A one-dimensional cluster A₃B₃ with contact forces

The real line holds three bosons A of mass 5 and three bosons B of mass 4. H = Σpᵢ²/2mᵢ + Σgᵢⱼδ(xᵢ − xⱼ) over 15 pairs (ħ = 1), where g(AA) = −2, g(AB) = −1 and g(BB) = −1. Is A₃B₃ stable, and where is the bottom E of its spectrum?

Decimal bounds, including those on the margin of stability, are rounded outwards (lower ones down, upper ones up). Percentages come from the printed bounds.

A pair of reduced mass μ has the cusp exp(−κ|x|), with κ = −μg: κ(AA) = 2 × 5/2 = 5, κ(AB) = 1 × 20/9 = 20/9 and κ(BB) = 1 × 2 = 2. So A₂ is bound at −½ × 5 × 2 = −5, AB is bound at −½ × 20/9 × 1 = −10/9 and B₂ is bound at −½ × 2 × 1 = −1.

Hall–Post: the internal kinetic energy is the sum of the pairs' relative ones with weights (mᵢ + mⱼ)/27, and each weight divides that pair's energy. That gives E ≥ −3 × 5/(10/27) − 9 × (10/9)/(1/3) − 3 × 1/(8/27) = −645/8 = −80.6250.

Barta: E is at least the least Hψ/ψ of any positive ψ. The product ψ of the 15 cusps cancels every δ, and decays in each gap at the rate a = Σκ of the pairs spanning it. With vᵢ = −∂ᵢ ln ψ/mᵢ, the ten orderings up to reflection have
ordering | a | v | Hψ/ψ = −Σ½mv² | probability
AAABBB | 50/3, 70/3, 20, 52/3, 32/3 | −10/3, −4/3, 2/3, 2/3, 5/3, 8/3 | −54 | 0.1342
AABABB | 50/3, 70/3, 226/9, 52/3, 32/3 | −10/3, −4/3, −4/9, 14/9, 5/3, 8/3 | −526/9 | 0.1069
AABBAB | 50/3, 70/3, 226/9, 206/9, 32/3 | −10/3, −4/3, −4/9, 5/9, 22/9, 8/3 | −5054/81 | 0.0810
AABBBA | 50/3, 70/3, 226/9, 206/9, 50/3 | −10/3, −4/3, −4/9, 5/9, 14/9, 10/3 | −1778/27 | 0.0518
ABAABB | 50/3, 206/9, 226/9, 52/3, 32/3 | −10/3, −14/9, −4/9, 14/9, 5/3, 8/3 | −4774/81 | 0.1090
ABABAB | 50/3, 206/9, 226/9, 206/9, 32/3 | −10/3, −14/9, −4/9, 5/9, 22/9, 8/3 | −566/9 | 0.0825
ABABBA | 50/3, 206/9, 226/9, 206/9, 50/3 | −10/3, −14/9, −4/9, 5/9, 14/9, 10/3 | −5374/81 | 0.0528
ABBAAB | 50/3, 206/9, 226/9, 206/9, 32/3 | −10/3, −14/9, −5/9, 4/9, 22/9, 8/3 | −566/9 | 0.0825
BAAABB | 32/3, 206/9, 226/9, 52/3, 32/3 | −8/3, −22/9, −4/9, 14/9, 5/3, 8/3 | −1498/27 | 0.1703
BAABAB | 32/3, 206/9, 226/9, 206/9, 32/3 | −8/3, −22/9, −4/9, 5/9, 22/9, 8/3 | −4814/81 | 0.1290
The least value, in ABABBA, proves E ≥ −5374/81 ≥ −66.3457. The probabilities go as 1/Πa, and averaging with their unrounded values gives E ≤ −59.3790.

The v need not be a gradient. Squaring ∂ᵢ + mᵢvᵢ proves E ≥ −max Σ½mv² whenever the separation speeds of two neighbours, before and after their exchange, add up to at least −2g: 4 for AA, 2 for AB and 2 for BB. The optimum rounds to this, with v reversed and negated in mirror images.
ordering | v | Σ½mv²
AAABBB | −3.45, −1.45, 0.55, 0.82, 1.82, 2.82 | 59.64315
AABABB | −3.35, −1.35, −0.37, 1.36, 1.78, 2.78 | 59.3039
AABBAB | −3.29, −1.29, −0.38, 0.62, 2.2, 2.75 | 59.5031
AABBBA | −3.24, −1.24, −0.4, 0.6, 1.6, 3.05 | 59.50425
ABAABB | −3.26, −1.58, −0.56, 1.44, 1.79, 2.79 | 59.5062
ABABAB | −3.2, −1.57, −0.48, 0.61, 2.26, 2.76 | 59.8542
ABABBA | −3.15, −1.58, −0.42, 0.58, 1.58, 3.08 | 59.62165
ABBAAB | −3.14, −1.58, −0.58, 0.33, 2.33, 2.76 | 59.3943
BAAABB | −2.8, −2.48, −0.48, 1.52, 1.8, 2.8 | 59.568
BAABAB | −2.77, −2.4, −0.4, 0.6, 2.32, 2.76 | 59.557
In BAAABB, for instance, BA has 0.32 + 1.68 = 2 with ABAABB, AA has 2 × 2 = 4, AB has 0.28 + 1.72 = 2 with BAABAB and BB has 2 × 1 = 2. Hence E ≥ −59.8542.

For an upper bound, let the rate in a gap depend freely on the two groups that it separates: a = 16.4 for A–A₂B₃, 11 for B–A₃B₂, 23.4 for A₂–AB₃, 22.8 for AB–A₂B₂, 18.1 for B₂–A₃B, 21 for A₃–B₃ and 25.1 for A₂B–AB₂.
ordering | probability, rounded to sum to 1 | v | Σ½mv² | contacts Σga
AAABBB | 0.1262 | −3.28, −1.4, 0.48, 0.725, 1.775, 2.75 | 54.85 | −32.8 − 46.8 − 21 − 18.1 − 11 = −129.7
AABABB | 0.1056 | −3.28, −1.4, −0.425, 1.4, 1.775, 2.75 | 58.48 | −32.8 − 23.4 − 25.1 − 18.1 − 11 = −110.4
AABBAB | 0.0838 | −3.28, −1.4, −0.425, 0.575, 2.36, 2.75 | 61.87 | −32.8 − 23.4 − 25.1 − 22.8 − 11 = −115.1
AABBBA | 0.0562 | −3.28, −1.4, −0.425, 0.575, 1.6, 3.28 | 64.83 | −32.8 − 23.4 − 25.1 − 22.8 − 16.4 = −120.5
ABAABB | 0.1084 | −3.28, −1.6, −0.46, 1.4, 1.775, 2.75 | 58.87 | −16.4 − 22.8 − 50.2 − 18.1 − 11 = −118.5
ABABAB | 0.0861 | −3.28, −1.6, −0.46, 0.575, 2.36, 2.75 | 62.26 | −16.4 − 22.8 − 25.1 − 22.8 − 11 = −98.1
ABABBA | 0.0577 | −3.28, −1.6, −0.46, 0.575, 1.6, 3.28 | 65.22 | −16.4 − 22.8 − 25.1 − 22.8 − 16.4 = −103.5
ABBAAB | 0.0861 | −3.28, −1.6, −0.575, 0.46, 2.36, 2.75 | 62.26 | −16.4 − 22.8 − 25.1 − 45.6 − 11 = −120.9
BAAABB | 0.1616 | −2.75, −2.36, −0.46, 1.4, 1.775, 2.75 | 55.90 | −11 − 45.6 − 50.2 − 18.1 − 11 = −135.9
BAABAB | 0.1283 | −2.75, −2.36, −0.46, 0.575, 2.36, 2.75 | 59.29 | −11 − 45.6 − 25.1 − 22.8 − 11 = −115.5
The unrounded entries give E ≤ −59.4660, and sums of 3, 8 and 24 such functions, which lack in–out correlation between identical particles, give −59.4806, −59.4875 and −59.4905 (0.64 s).

Against E ≤ −59.4905, relative gaps are 36% for Hall–Post, 12% for Barta and 0.092% for the unrounded v, whose bound is −59.5452 (20 ms). Uncertified, the optimum's multipliers (and the trial state) give probability 0.156 (0.161) to BAAABB, 0.127 (0.127) to BAABAB and 0.119 (0.123) to AAABBB, the trial state's three likeliest orderings, while ⟨δ⟩ is 8.18 (8.15) for AA, 6.01 (6.02) for AB and 5.29 (5.30) for BB.

The same bound on the fragments gives thresholds of at least −41.3691 for B + A₃B₂, at least −29.5050 for B₂ + A₃B, at least −27.4378 for A + A₂B₃, −24 for A₃ + B₃, at least −17.2136 for AB + A₂B₂, at least −15.5542 for A₂ + AB₃ and at least −13.2435 for A₂B + AB₂. So A₃B₃ is stable, by at least 18.1214, or about 30% of |E|.